Checking a proposed bound for the transverse-field Ising model on a strip of three triangles

Each site has a spin ½ with Pauli matrices X, Y, Z, and a string is a product of these. A bound on the lowest eigenvalue E₀ is claimed by adding the numbered lines. Is the proof sound, and is the claim true?
  (a) H = −2Z₁Z₂ − 2Z₁Z₃ − Z₂Z₃ − 2Z₂Z₄ − Z₃Z₄ − 2Z₃Z₅ − 2Z₄Z₅ − 5X₁ − 4X₂ − X₃ − 4X₄ − 5X₅
    (1) −5X₁ − 4X₂ − 2Z₁Z₂ ≥ −3√5, as these anticommute
    (2) −2Z₂Z₄ ≥ −2
    (3) −X₃ − 2Z₁Z₃ ≥ −√5, as these anticommute
    (4) −Z₂Z₃ ≥ −1
    (5) −4X₄ − 2Z₄Z₅ ≥ −2√5, as these anticommute
    (6) −Z₃Z₄ ≥ −1
    (7) −5X₅ − 2Z₃Z₅ ≥ −√29, as these anticommute
    Claim: E₀ ≥ −4 − 6√5 − √29
  (b) H = −Z₁Z₂ − 2Z₁Z₃ − 2Z₂Z₃ − Z₂Z₄ − 2Z₃Z₄ − 2Z₃Z₅ − Z₄Z₅ − 3X₁ − 4X₂ − 3X₃ − 4X₄ − 3X₅
    (1) −2Z₂Z₃ − Z₂Z₄ − 2Z₃Z₄ ≥ −3, as the strings commute, and their product keeps the three terms from all being negative
    (2) −3X₁ ≥ −3
    (3) −4X₂ − Z₁Z₂ ≥ −√17, as these anticommute
    (4) −3X₃ − 2Z₁Z₃ ≥ −√13, as these anticommute
    (5) −4X₄ − Z₄Z₅ ≥ −√17, as these anticommute
    (6) −3X₅ − 2Z₃Z₅ ≥ −√13, as these anticommute
    Claim: E₀ ≥ −6 − 2√13 − 2√17

Proved bounds are rounded outwards (lower ones down, upper ones up). Percentages come from the rounded numbers as printed.

(a) Line by line:
(1) X₁ and X₂ commute, and leave the cross term 2(−5X₁)(−4X₂) = 40X₁X₂. The square is 45 + 40X₁X₂, so the minimum is −√85, not −3√5.
(2) (−2Z₂Z₄)² = 4, so the minimum is −2.
(3) (−X₃ − 2Z₁Z₃)² = 5, so the minimum is −√5.
(4) (−Z₂Z₃)² = 1, so the minimum is −1.
(5) (−4X₄ − 2Z₄Z₅)² = 20, so the minimum is −2√5.
(6) (−Z₃Z₄)² = 1, so the minimum is −1.
(7) (−5X₅ − 2Z₃Z₅)² = 29, so the minimum is −√29.
The left sides add up to H. With line (1) corrected, the argument proves only E₀ ≥ −√85 − 2 − √5 − 1 − 2√5 − 1 − √29 = −4 − 3√5 − √29 − √85 ≥ −25.3130, against the claimed −4 − 6√5 − √29 ≈ −22.8016.

For an upper bound, take these blocks side by side (unnormalized, with Z = 1 on ↑):
  6|↑↑⟩ + 3|↑↓⟩ + 3|↓↑⟩ + 2|↓↓⟩ on sites 1 and 2, with ⟨X₁⟩ = ⟨X₂⟩ = 24/29, ⟨Z₁⟩ = ⟨Z₂⟩ = 16/29, ⟨Z₁Z₂⟩ = 11/29
  6|↑↑↑⟩ + 3|↑↑↓⟩ + 3|↑↓↑⟩ + 2|↑↓↓⟩ + |↓↑↑⟩ + |↓↑↓⟩ + |↓↓↑⟩ + |↓↓↓⟩ on sites 3, 4 and 5, with ⟨X₃⟩ = 14/31, ⟨Z₃⟩ = 27/31, ⟨X₄⟩ = ⟨X₅⟩ = 26/31, ⟨Z₄⟩ = ⟨Z₃Z₄⟩ = ⟨Z₃Z₅⟩ = 16/31, ⟨Z₄Z₅⟩ = 11/31
A term's mean is the product of its parts' means in the blocks. This gives ⟨H⟩ = −2·(11/29) − 2·(16/29)·(27/31) − (16/29)·(27/31) − 2·(16/29)·(16/31) − 16/31 − 2·(16/31) − 2·(11/31) − 5·(24/29) − 4·(24/29) − 14/31 − 4·(26/31) − 5·(26/31) ≤ −20.4760. That does not contradict the claim.

On any set of mutually anticommuting strings P, Σ⟨P⟩² ≤ 1, because the operator Σ⟨P⟩P has the mean Σ⟨P⟩² and squares to that same number. These inequalities can be added with weights. The weighted sets
  4 × {Z₁Z₂, X₁}
  3 × {Z₁Z₃, X₁}
  1 × {Z₁Z₃, X₃}
  2 × {Z₂Z₃, X₂}
  3 × {Z₂Z₄, X₂}
  1 × {Z₂Z₄, X₄}
  2 × {Z₃Z₄, X₄}
  4 × {Z₃Z₅, X₅}
  2 × {Z₄Z₅, X₄}
  2 × {Z₄Z₅, X₅}
add up to 4⟨Z₁Z₂⟩² + 4⟨Z₁Z₃⟩² + 2⟨Z₂Z₃⟩² + 4⟨Z₂Z₄⟩² + 2⟨Z₃Z₄⟩² + 4⟨Z₃Z₅⟩² + 4⟨Z₄Z₅⟩² + 7⟨X₁⟩² + 5⟨X₂⟩² + ⟨X₃⟩² + 5⟨X₄⟩² + 6⟨X₅⟩² ≤ 24. By Cauchy–Schwarz, with each squared coupling divided by its coefficient in that sum,
  ⟨H⟩² ≤ 24·(4/4 + 4/4 + 1/2 + 4/4 + 1/2 + 4/4 + 4/4 + 25/7 + 16/5 + 1 + 16/5 + 25/6) = 17756/35,
so E₀ ≥ −22.5237. The claim is true, though its proof was not sound.

Hence −22.5237 ≤ E₀ ≤ −20.4760, a gap of 10% of the trial energy's depth below the spectrum's mean (at 0). Numerically (uncertified) E₀ ≈ −21.1417, so the lower bound has 67% of the slack.

(b) Line by line:
(1) (−Z₂Z₃)(−Z₂Z₄) = Z₃Z₄, so when the first two terms are negative the third is negative too. The least value is −5, not −3.
(2) (−3X₁)² = 9, so the minimum is −3.
(3) (−4X₂ − Z₁Z₂)² = 17, so the minimum is −√17.
(4) (−3X₃ − 2Z₁Z₃)² = 13, so the minimum is −√13.
(5) (−4X₄ − Z₄Z₅)² = 17, so the minimum is −√17.
(6) (−3X₅ − 2Z₃Z₅)² = 13, so the minimum is −√13.
The left sides add up to H. With line (1) corrected, the argument proves only E₀ ≥ −5 − 3 − √17 − √13 − √17 − √13 = −8 − 2√13 − 2√17 ≥ −23.4574, against the claimed −6 − 2√13 − 2√17 ≈ −21.4573.

For an upper bound, start from the state with X₁ = X₂ = X₃ = X₄ = X₅ = 1. With c = cos θ and s = sin θ, U = exp(iθG/2) has U†PU = cP + i·sPG if P anticommutes with G. Apply U in turn for
  G = Y₃Z₅, c₁ = 24/25, s₁ = 7/25
  G = Z₃Y₄, c₂ = 24/25, s₂ = 7/25
  G = Y₂Z₃, c₃ = 24/25, s₃ = 7/25
  G = Y₁Z₃, c₄ = 12/13, s₄ = 5/13
Only products of the fixed strings have nonzero means in the starting state, so ⟨Z₁Z₂⟩ = s₃s₄ = 7/65, ⟨Z₁Z₃⟩ = s₄ = 5/13, ⟨Z₂Z₃⟩ = s₃ = 7/25, ⟨Z₂Z₄⟩ = s₂s₃ = 49/625, ⟨Z₃Z₄⟩ = s₂ = 7/25, ⟨Z₃Z₅⟩ = s₁ = 7/25, ⟨Z₄Z₅⟩ = s₁s₂ = 49/625, ⟨X₁⟩ = c₄ = 12/13, ⟨X₂⟩ = c₃ = 24/25, ⟨X₃⟩ = c₁c₂c₃c₄ = 165888/203125, ⟨X₄⟩ = c₂ = 24/25, ⟨X₅⟩ = c₁ = 24/25. This gives ⟨H⟩ = −7/65 − 2·(5/13) − 2·(7/25) − 49/625 − 2·(7/25) − 2·(7/25) − 49/625 − 3·(12/13) − 4·(24/25) − 3·(165888/203125) − 4·(24/25) − 3·(24/25) ≤ −18.4929. That does not contradict the claim.

The weighted sets
  2 × {Z₁Z₂, X₁}
  2 × {Z₁Z₃, X₁}
  2 × {Z₁Z₃, X₃}
  4 × {Z₂Z₃, X₂}
  1 × {Z₂Z₄, X₂}
  1 × {Z₂Z₄, X₄}
  2 × {Z₃Z₄, X₃}
  2 × {Z₃Z₄, X₄}
  4 × {Z₃Z₅, X₅}
  2 × {Z₄Z₅, X₄}
add up to 2⟨Z₁Z₂⟩² + 4⟨Z₁Z₃⟩² + 4⟨Z₂Z₃⟩² + 2⟨Z₂Z₄⟩² + 4⟨Z₃Z₄⟩² + 4⟨Z₃Z₅⟩² + 2⟨Z₄Z₅⟩² + 4⟨X₁⟩² + 5⟨X₂⟩² + 4⟨X₃⟩² + 5⟨X₄⟩² + 4⟨X₅⟩² ≤ 22. By Cauchy–Schwarz,
  ⟨H⟩² ≤ 22·(1/2 + 4/4 + 4/4 + 1/2 + 4/4 + 4/4 + 1/2 + 9/4 + 16/5 + 9/4 + 16/5 + 9/4) = 4103/10,
so E₀ ≥ −20.2559. The claim is true, though its proof was not sound.

Hence −20.2559 ≤ E₀ ≤ −18.4929, a gap of 9.5% of the trial energy's depth below the spectrum's mean (at 0). Numerically E₀ ≈ −18.9530, so the lower bound has 74% of the slack.